The one-dimensional soft-Coulomb model of H₃⁺

Two electrons on a continuous line repel by w(r) = 1/√(r² + 1), in atomic units. Fixed nuclei of charges 1, 1 and 1 at x = −3, 0 and 3 attract each with v(x) = −1/√((x + 3)² + 1) − 1/√(x² + 1) − 1/√((x − 3)² + 1). E is the lowest singlet, and E′ the second singlet. Nuclear repulsion is not included.

Bounds, including those on v, orbital energies and Onsager's cost, are rounded outwards (lower ones down, upper ones up). Tabulated gaps come from the printed numbers.

Cutting the line at ±11 with Neumann conditions can only lower E, and v ≥ −0.286 outside. With one or two electrons out there, their repulsion dropped and the rest bounded as below, the energy is at least −1.398 − 0.286 = −1.684 or −2 × 0.286 = −0.572. So a lower bound for |x| < 11 holds on the whole line, up to −1.684.

At the nuclei, v(0) = −1/√10 − 1 − 1/√10 = −1.632 and v(3) = −1/√37 − 1/√10 − 1 = −1.481. Inside the cuts, orbitals 1 to 4 have energies of at least −1.398, −1.197, −1.009, −0.684. Dropping w gives E ≥ −2 × 1.398 = −2.796.

Onsager: w is positive definite, so the two electrons with countercharges 0.5, 0.8 and 0.5 at −3, 0 and 3 have energy ≥ 0, self-terms included. In place of their repulsion, v becomes −0.5/√((x + 3)² + 1) − 0.2/√(x² + 1) − 0.5/√((x − 3)² + 1), at a cost of ½(2 + 0.5² + 0.8² + 0.5²)w(0) + 0.8w(3) + 0.25w(6) ≤ 1.865. The new levels inside the cuts give E ≥ −2 × 0.502 − 1.865 = −2.869, worse than dropping w.

A preliminary trial state gives E ≤ −2.34. Bazley's inequality w ≥ P[P(w + c)⁻¹P]⁻¹P − c holds for any projection P and shift c > 0. If P keeps the orbital products with energy under the cutoff −2.34 + c, all others stay at or above −2.34, and a finite matrix gives the bound. For the orbitals (1,1) alone, ⟨w⟩ ≈ 0.588 would become 1/1.422 − 0.2 ≈ 0.503 at c = 0.2. The cutoff −2.14 keeps five singlets and gives −2.346. The best trial state's main configurations in the first eight orbitals have these uncertified weights.
orbitals | energy | in that matrix's lowest state | in the best trial state
(1,1) | −2 × 1.398 = −2.796 | 0.6870 | 0.6762
(1,3) | −1.398 − 1.009 = −2.407 | 0.1608 | 0.1646
(2,2) | −2 × 1.197 = −2.394 | 0.1522 | 0.1582
(2,4) | −1.197 − 0.684 = −1.881 | left out | 0.0004
(3,3) | −2 × 1.009 = −2.018 | left out | 0.0002
all others | – | under 0.0005 | 0.0004

Rayleigh–Ritz with walls at ±11 gives upper bounds, and gaps are relative to w's effect, 0.451.
c | cutoff | Neumann states | lower | upper | gap | time
0.2 | −2.14 | 5 | −2.3456 | −2.3437 | 0.42% | 40 ms
0.7 | −1.64 | 13 | −2.34491 | −2.34431 | 0.13% | 30 ms
1.5 | −0.84 | 37 | −2.34474 | −2.34458 | 0.035% | 30 ms
3 | 0.66 | 101 | −2.344699 | −2.344670 | 0.0064% | 40 ms
10 | 7.66 | 385 | −2.3446909 | −2.3446898 | 0.00024% | 0.18 s
At the fixed cutoff 0.66, c = 0.15 gives −2.3448193, c = 1.5 gives −2.3447192, c = 3 gives −2.3446987 and c = 3.3 gives only the omitted states' 0.66 − 3.3 = −2.64. Altogether −2.3446909 ≤ E ≤ −2.3446898. Even without w, the enclosures of the orbital energies would leave a gap of 3.5×10⁻⁷.

The same method encloses the other state.
state | bound without w (inside the cuts) | main orbitals and weight | lower | upper | minus E
second singlet | −2.595 | (1,2), 79% | −2.1362496 | −2.1362467 | [0.2084402, 0.2084442]

Moving the three nuclei gives:
spacings | nuclear repulsion | that plus E | E′ − E
2, 2 | 2w(2) + w(4) = 1.1370 | [−1.62869, −1.62867] | [0.35072, 0.35074]
2.5, 2.5 | 2w(2.5) + w(5) = 0.9389 | [−1.59247, −1.59246] | [0.27151, 0.27153]
3, 3 | 2w(3) + w(6) = 0.79685452 | [−1.5478364, −1.5478352] | [0.2084402, 0.2084442]
3.5, 3.5 | 2w(3.5) + w(7) = 0.6909 | [−1.50419, −1.50418] | [0.15621, 0.15623]
4.5, 4.5 | 2w(4.5) + w(9) = 0.5443 | [−1.43327, −1.43326] | [0.08113, 0.08116]
The total rises at each step outwards.